Keeping one direction of a positive remainder for a linear-plus-quadratic potential in four dimensions

(a) A particle in four dimensions has H = −∇² + V with V = r² + r/2 (ħ²/2m = 1). E₀ is its lowest energy with angular momentum ℓ = 1. Compare V with a solvable potential, then improve that bound by the Cauchy–Schwarz inequality.
(b) As in (a), with V = r² + 4r.
(c) As in (a), with V = r² + 9r.

Bounds are rounded outwards (lower ones down, upper ones up). Percentages come from the rounded numbers as printed.

(a) Writing ψ = rYf(r), with Y a spherical harmonic, makes f a radial function in 6 dimensions, with ∇²f = f″ + 5f′/r and weight r⁵.

With the Coulomb potential V₀ = −15/(2r), H₀ has levels eₙ = −225/(4(2n + 5)²). It has φ = e^(−3r/2) at energy e₀ = −9/4 and a gap Δ = 54/49 above it. The remainder P = V − V₀ − 31/4 is nonnegative,
  r(V − V₀ − 31/4) = r³ + r²/2 − 31r/4 + 15/2 = (r − 3/2)²(r + 10/3) + r²/6 ≥ 0
and dropping it gives E₀ ≥ −9/4 + 31/4 = 11/2.

Keep instead P ≥ |Pφ⟩⟨Pφ|/⟨P⟩ and H₀ ≥ e₀ + Δ(1 − |φ⟩⟨φ|). Their sum exceeds e₀ by at least the lower eigenvalue δ of a 2 × 2 matrix on the span of φ and Pφ, with trace Δ + ⟨P²⟩/⟨P⟩ and determinant Δ⟨P⟩. Averaging over the normalized φ², ⟨rⁿ⁺¹⟩/⟨rⁿ⟩ = (n + 6)/3, so ⟨1/r²⟩ = 9/20, ⟨1/r⟩ = 3/5, ⟨r⟩ = 2, ⟨r²⟩ = 14/3, ⟨r³⟩ = 112/9 and ⟨r⁴⟩ = 112/3. Then
  ⟨P⟩ = ⟨r² + r/2 − 31/4 + 15/(2r)⟩ = 14/3 + 1 − 31/4 + 9/2 = 29/12
  ⟨P²⟩ = ⟨r⁴ + r³ − 61r²/4 + 29r/4 + 1081/16 − 465/(4r) + 225/(4r²)⟩ = 112/3 + 112/9 − 427/6 + 29/2 + 1081/16 − 279/4 + 405/16 = 1169/72
  trace = 54/49 + (1169/72)/(29/12) = 66677/8526 and determinant = 261/98
so E₀ ≥ 11/2 + δ = 11/2 + 66677/17052 − √((66677/17052)² − 261/98) > 5.856. From above, φ itself gives E₀ ≤ 11/2 + 29/12 = 95/12 < 7.917.

The state f = e^(−a²r²/2) has ⟨rⁿ⁺²⟩/⟨rⁿ⟩ = (n + 6)/(2a²) and ⟨r⟩ = 15√π/(16a), and kinetic energy 3a². So ⟨H⟩ = 3a² + 3/a² + 15√π/(32a), which has a minimum near a = 1.03, and a = 1 gives E₀ ≤ 3 + 3 + 15√π/32 = 6 + 15√π/32 < 6.831.

So 5.856 ≤ E₀ ≤ 6.831, a gap of 14% of the height above the bottom of the well. Numerically (uncertified) E₀ ≈ 6.8167. On the same scale the lower bounds 5.500 and 5.856 miss it by 19% and 14%, and the upper bounds 7.917 and 6.831 by 16% and 0.21%. The projection recovers 27% of what dropping P lost. Temple's inequality can't use this φ and this gap, because ⟨P⟩ ≥ Δ.

(b) With the Coulomb potential V₀ = −10/r, H₀ has levels eₙ = −100/(2n + 5)². It has φ = e^(−2r) at energy e₀ = −4 and a gap Δ = 96/49 above it. The remainder P = V − V₀ − 72/5 is nonnegative,
  r(V − V₀ − 72/5) = r³ + 4r² − 72r/5 + 10 = r(r − 1)² + 6(r − 77/60)² + 71/600 ≥ 0
and dropping it gives E₀ ≥ −4 + 72/5 = 52/5.

Averaging over the normalized φ², ⟨rⁿ⁺¹⟩/⟨rⁿ⟩ = (n + 6)/4, so ⟨1/r²⟩ = 4/5, ⟨1/r⟩ = 4/5, ⟨r⟩ = 3/2, ⟨r²⟩ = 21/8, ⟨r³⟩ = 21/4 and ⟨r⁴⟩ = 189/16. Then
  ⟨P⟩ = ⟨r² + 4r − 72/5 + 10/r⟩ = 21/8 + 6 − 72/5 + 8 = 89/40
  ⟨P²⟩ = ⟨r⁴ + 8r³ − 64r²/5 − 476r/5 + 7184/25 − 288/r + 100/r²⟩ = 189/16 + 42 − 168/5 − 714/5 + 7184/25 − 1152/5 + 80 = 5749/400
  trace = 96/49 + (5749/400)/(89/40) = 367141/43610 and determinant = 1068/245
so E₀ ≥ 52/5 + δ = 52/5 + 367141/87220 − √((367141/87220)² − 1068/245) > 10.95. From above, φ itself gives E₀ ≤ 52/5 + 89/40 = 101/8 < 12.63.

The state f = e^(−a²r²/2) has ⟨rⁿ⁺²⟩/⟨rⁿ⟩ = (n + 6)/(2a²) and ⟨r⟩ = 15√π/(16a), and kinetic energy 3a². So ⟨H⟩ = 3a² + 3/a² + 15√π/(4a), which has a minimum near a = 1.24, and a = 4/3 gives E₀ ≤ 16/3 + 27/16 + 45√π/16 = 337/48 + 45√π/16 < 12.01.

So 10.95 ≤ E₀ ≤ 12.01, a gap of 8.9% of the height above the bottom of the well. Numerically (uncertified) E₀ ≈ 11.917. On the same scale the lower bounds 10.40 and 10.95 miss it by 13% and 8.1%, and the upper bounds 12.63 and 12.01 by 6.0% and 0.78%. The projection recovers 36% of what dropping P lost. Temple's inequality can't use this φ and this gap, because ⟨P⟩ ≥ Δ.

(c) With the Coulomb potential V₀ = −15/r, H₀ has levels eₙ = −225/(2n + 5)². It has φ = e^(−3r) at energy e₀ = −9 and a gap Δ = 216/49 above it. The remainder P = V − V₀ − 74/3 is nonnegative,
  r(V − V₀ − 74/3) = r³ + 9r² − 74r/3 + 15 = r(r − 1)² + 11(r − 7/6)² + 1/36 ≥ 0
and dropping it gives E₀ ≥ −9 + 74/3 = 47/3.

Averaging over the normalized φ², ⟨rⁿ⁺¹⟩/⟨rⁿ⟩ = (n + 6)/6, so ⟨1/r²⟩ = 9/5, ⟨1/r⟩ = 6/5, ⟨r⟩ = 1, ⟨r²⟩ = 7/6, ⟨r³⟩ = 14/9 and ⟨r⁴⟩ = 7/3. Then
  ⟨P⟩ = ⟨r² + 9r − 74/3 + 15/r⟩ = 7/6 + 9 − 74/3 + 18 = 7/2
  ⟨P²⟩ = ⟨r⁴ + 18r³ + 95r²/3 − 414r + 7906/9 − 740/r + 225/r²⟩ = 7/3 + 28 + 665/18 − 414 + 7906/9 − 888 + 405 = 877/18
  trace = 216/49 + (877/18)/(7/2) = 8083/441 and determinant = 108/7
so E₀ ≥ 47/3 + δ = 47/3 + 8083/882 − √((8083/882)² − 108/7) > 16.551. From above, φ itself gives E₀ ≤ 47/3 + 7/2 = 115/6 < 19.167.

The state f = e^(−a²r²/2) has ⟨rⁿ⁺²⟩/⟨rⁿ⟩ = (n + 6)/(2a²) and ⟨r⟩ = 15√π/(16a), and kinetic energy 3a². So ⟨H⟩ = 3a² + 3/a² + 135√π/(16a), which has a minimum near a = 1.47, and a = 3/2 gives E₀ ≤ 27/4 + 4/3 + 45√π/8 = 97/12 + 45√π/8 < 18.054.

So 16.551 ≤ E₀ ≤ 18.054, a gap of 8.3% of the height above the bottom of the well. Numerically (uncertified) E₀ ≈ 18.0251. On the same scale the lower bounds 15.666 and 16.551 miss it by 13% and 8.2%, and the upper bounds 19.167 and 18.054 by 6.3% and 0.16%. The projection recovers 38% of what dropping P lost.